A donor in a square quantum well in a strong magnetic field

A unit charge sits at the origin, and the electron is kept to 0 < z < 2 by hard walls, with no image forces. In effective atomic units the nonrelativistic electron has H = ½(p + A)² − 500 − 1/r, with A = 500(−y, x, 0), so B = 1000, and the lowest Landau level is at 0. In the 3D continuum, enclose E, the lowest level with L_z = −2.

Bounds, including those on constants and percentages, are rounded outwards (lower ones down, upper ones up), as are the least and greatest depths. Gaps and percentages come from the printed numbers.

Since 1/r ≤ 1/z, one-dimensional hydrogen gives E ≥ −1/2. Binding is measured from the empty well's lowest level, (1/8)π² ≈ 1.233701.

The Landau level n costs 1000n. Let Vₙ(z) be the attraction's element between levels 0 and n. A unit charge at the origin has V₀ = √500·[(3 − 4ζ² + 4ζ⁴)g + 6ζ − 4ζ³]/8, with ζ = √500·|z| and g = √π exp(ζ²) erfc ζ. That peaks at (3/8)√(500π) ≤ 14.87, where (Vₙ/V₀)² = 1/12, 3/128 and 5/512 for n = 1, 2, 3, and falls as 1/|z| − 0.003/|z|³. On n ≥ 1, a computed matrix norm gives 1/r ≤ 0.53n√B, so the attraction and E use at most 0.53/√1000 + 1.2338/1000 ≤ 0.018 of those levels' cost. Completing the square on them puts E between the lowest levels of the 1D wells V₀ and
  W = V₀ + Y/0.982,  Y = Σ Vₙχₙ over all n ≥ 1.
Freezing z gives χₙ = Vₙ/(1000n), and Schur's test allows the smoothed χₙ = (1000n + ½p_z²)⁻¹Vₙ, taken on the whole line. The table's Y is summed from unrounded Vₙ.
z | axial attraction | V₀ | V₁ | V₂ | frozen Y | smoothed Y
0 | ∞ | 14.9 | 4.29 | 2.3 | 0.022 | 0.018
0.02 | 50.0 | 14.0 | 3.63 | 1.7 | 0.015 | 0.013
0.04 | 25.0 | 12.4 | 2.55 | 1.0 | 0.0071 | 0.0072
0.08 | 12.5 | 9.22 | 1.14 | 0.29 | 0.0013 | 0.0016
0.16 | 6.25 | 5.65 | 0.288 | 0.033 | 8.4e-5 | 9.8e-5
0.4 | 2.50 | 2.45 | 0.0252 | 6.2e-4 | 6.3e-7 | 6.6e-7
1.6 | 0.625 | 0.624 | 4.21e-4 | 6.9e-7 | 1.8e-10 | 1.8e-10

The nodes of u″ = −q²u, q² = 2(depth + ε), count the levels below ε. Take ε = −0.25 with the frozen W's greatest depth in each step, and ε = 0.05 with V₀'s least. Start from u(0) = 0, and carry q and u′/u unrounded.
z | greatest | q | final u′/u | least | q | final u′/u
0 to 0.11 | 14.9 | 5.41 | 7.99 | 7.51 | 3.89 | 8.53
0.11 to 0.17 | 7.54 | 3.82 | 4.77 | 5.35 | 3.29 | 5.18
0.17 to 0.24 | 5.38 | 3.20 | 3.02 | 3.96 | 2.83 | 3.37
0.24 to 0.3 | 3.98 | 2.73 | 2.17 | 3.22 | 2.56 | 2.47
0.3 to 0.36 | 3.24 | 2.45 | 1.60 | 2.71 | 2.35 | 1.86
0.36 to 0.43 | 2.73 | 2.23 | 1.12 | 2.28 | 2.16 | 1.36
0.43 to 0.5 | 2.3 | 2.02 | 0.771 | 1.97 | 2.01 | 0.978
0.5 to 0.58 | 1.98 | 1.86 | 0.464 | 1.7 | 1.87 | 0.645
0.58 to 0.67 | 1.72 | 1.71 | 0.189 | 1.48 | 1.75 | 0.347
0.67 to 0.76 | 1.49 | 1.57 | −0.0350 | 1.3 | 1.64 | 0.0988
0.76 to 0.88 | 1.32 | 1.46 | −0.296 | 1.13 | 1.54 | −0.185
0.88 to 1 | 1.14 | 1.33 | −0.530 | 0.994 | 1.44 | −0.449
1 to 1.2 | 0.998 | 1.22 | −0.937 | 0.831 | 1.33 | −0.891
1.2 to 1.4 | 0.834 | 1.08 | −1.45 | 0.711 | 1.23 | −1.47
1.4 to 2 | 0.714 | 0.963 | −116 | 0.499 | 1.05 | 113 (after a node)
With 0 and 1 nodes, −0.25 ≤ E ≤ 0.05.

With fine steps, and χ₁ to χ_N smoothed and used in the trial f(z)(|0⟩ + Σχₙ|n⟩):
N | lower | upper | gap/binding | seconds
0 | −0.08399 | −0.08386 | 0.0099% | 0.1
1 | −0.08400 | −0.08387 | 0.0099% | 0.1
3 | −0.08400 | −0.08387 | 0.0099% | 0.1
Relative gaps use the electron's binding energy at the best upper bound, 1.317571. The adiabatic approximation, which keeps V₀ alone, has its level between −0.08399 and −0.08386. So the fine steps account for a gap of at most 0.0099%, and that approximation misses at most 0.0099% of the binding. The binding energy is overstated 1.32 times by 1/r ≤ 1/z.

The adiabatic state has ⟨V₀⟩ ≈ 1.46, ⟨z⟩ ≈ 0.87 and √⟨z²⟩ ≈ 0.946 (uncertified), and rms distance from the axis √(6/1000) ≈ 0.0775.

Varying the lower wall's z at fixed width:
lower wall's z | lower | upper
0 | −0.08400 | −0.08387
−0.25 | −2.06102 | −2.06071
−0.5 | −4.04764 | −4.04725
−0.75 | −4.60314 | −4.60275
−1 | −4.70931 | −4.70893